An electron in a layer with a Coulomb-like wall potential and a magnetic field: Temple and Lehmann bounds

In effective atomic units, H = −½ d²/dz² − 0.5/z + 18(z − 0.25)² acts in the 1D continuum region 0 < z < 1, with ψ = 0 on both walls. A magnetic field B = 6 lies in the plane of the walls, and the momentum along them centres its parabola at z = 0.25. Enclose E, the second level.

Bounds, including intermediate ones, are rounded outwards (lower ones down, upper ones up). Gaps and percentages come from the printed numbers.

If E < ρ ≤ E₃, the third level, then (H − E)(H − ρ) ≥ 0. That gives Temple's E ≥ ⟨H⟩ − variance/(ρ − ⟨H⟩) whenever ⟨H⟩ < ρ. The terms 1.125 − 9z + 18z² are at least 0. Removing the wall at z = 1 lowers every level, to the Coulomb level n = 3, so E₃ ≥ −0.5²/(2·3²) ≥ −0.01389. A share 0.053 of the kinetic energy holds −0.5/z above its level n = 1, −0.125/0.053. The other 0.947 sees the empty cavity, whose third level exceeds 44.41, so E₃ ≥ 0.947·44.41 − 0.125/0.053 ≥ 39.69. The tangent 0.5/z ≤ (3/32)/z² + 2/3 turns the empty cavity's Bessel order 1/2 into 1/4. That function's third positive zero exceeds 9.042, so E₃ ≥ 9.042²/2 − 2/3 ≥ 40.21. Rounding down, take ρ = 40.

Put z = x and write ψ = f(x). On 0 < x < 1,
  Hf = [−4x f″ − (4 − 9x + 72x² − 144x³)f]/(8x).
The measure is dx, and f needs f(0) = 0 and f(1) = 0. The first four basis functions are
  f₁ = x − x²,  Hf₁ = 1/2 + (13/8)x − (81/8)x² + 27x³ − 18x⁴
  f₂ = x² − x³,  Hf₂ = −1 + (5/2)x + (13/8)x² − (81/8)x³ + 27x⁴ − 18x⁵
  f₃ = x³ − x⁴,  Hf₃ = −3x + (11/2)x² + (13/8)x³ − (81/8)x⁴ + 27x⁵ − 18x⁶
  f₄ = x⁴ − x⁵,  Hf₄ = −6x² + (19/2)x³ + (13/8)x⁴ − (81/8)x⁵ + 27x⁶ − 18x⁷
i, j | ⟨fᵢ, fⱼ⟩ | ⟨fᵢ, Hfⱼ⟩ | ⟨Hfᵢ, Hfⱼ⟩
1, 1 | 1/30 | 103/560 | 3719/2688
1, 2 | 1/60 | 359/3360 | 10589/8960
2, 2 | 1/105 | 73/840 | 40273/24640
1, 3 | 1/105 | 59/840 | 82583/73920
2, 3 | 1/168 | 89/1344 | 934823/591360
3, 3 | 1/252 | 2059/36960 | 6678053/3843840
1, 4 | 1/168 | 111/2240 | 122267/118272
2, 4 | 1/252 | 269/5280 | 1943831/1281280
3, 4 | 1/360 | 10189/221760 | 2748727/1537536
4, 4 | 1/495 | 291/7280 | 2792177/1441440

The 2×2 secular equation 448ε² − 12272ε + 51575 = 0 has roots 5.1836 and 22.210 (rounded up), so E ≤ 22.210. Lehmann's vector, which maximizes the Temple bound, is near
  f = 4f₁ − 9f₂ = 4x − 13x² + 9x³,
  Hf = 11 − 16x − (441/8)x² + (1593/8)x³ − 315x⁴ + 162x⁵,
with ⟨H⟩ = 1923/88 ≈ 21.85 and variance 185.3. Subtracting 185.3/18.15 ≈ 10.21 gives E ≥ 11.6.
The 3×3 secular equation ε³ − 79.0795ε² + 1517.13ε − 5835.79 ≈ 0 has roots 5.1288, 21.832 and 52.119 (rounded up), so E ≤ 21.832. Lehmann's vector is near
  f = 2f₁ − 5f₂ + f₃ = 2x − 7x² + 6x³ − x⁴,
  Hf = 6 − (49/4)x − (183/8)x² + (425/4)x³ − (1449/8)x⁴ + 117x⁵ − 18x⁶,
with ⟨H⟩ = 3090/143 ≈ 21.608 and variance 170.7. Subtracting 170.7/18.39 ≈ 9.282 gives E ≥ 12.32.
The 4×4 secular equation ε⁴ − 178.416ε³ + 9258.32ε² − 150661ε + 551505 ≈ 0 has roots 5.1137, 20.674, 51.674 and 100.96 (rounded up), so E ≤ 20.674. Lehmann's vector is near
  f = 3f₁ + 2f₂ − 26f₃ + 18f₄ = 3x − x² − 28x³ + 44x⁴ − 18x⁵,
  Hf = −1/2 + (703/8)x − (2225/8)x² + (379/2)x³ + (585/2)x⁴ − (3681/4)x⁵ + 954x⁶ − 324x⁷,
with ⟨H⟩ = 372219/17836 ≈ 20.869 and variance 9.847. Subtracting 9.847/19.13 ≈ 0.515 gives E ≥ 20.354.

More polynomials close the gap, which is given relative to Δ = E₃ − E ≈ 24.6:
functions | Ritz upper | Temple with Ritz's vector | Lehmann lower | gap/Δ | seconds
2 | 23 | 11 | 11 | 0.49 | 0.003
3 | 21.9 | 12.2 | 12.4 | 0.39 | 0.003
4 | 20.68 | 19.72 | 20.39 | 0.012 | 0.004
5 | 20.63 | 20.22 | 20.48 | 0.0061 | 0.006
7 | 20.6101 | 20.6051 | 20.6083 | 7.3e-5 | 0.009
9 | 20.6099429 | 20.6099214 | 20.6099362 | 2.7e-7 | 0.01
12 | 20.6099426744 | 20.6099426660 | 20.6099426721 | 9.3e-11 | 0.02

The lower bound that each floor gives, with four functions (the last is min Hψ/ψ for a polynomial with two nodes):
floor | ρ | Lehmann
free atom | −0.01389 | no bound
shared kinetic energy | 39.69 | 20.385
inverse-square tangent | 40.21 | 20.397
local energy | 45.2 | 20.486
At ρ = 40, raising the lower bound from 20.39 to 20.6099426721 closes 76% of the 4-function gap.

Local-energy bounds on the same level with ∂ψ/∂z = −σψ at z = 1:
σ | lower | upper
0 | 13.174 | 13.175
1 | 14.256 | 14.257
10 | 18.206 | 18.207
∞ (ψ = 0) | 20.609 | 20.610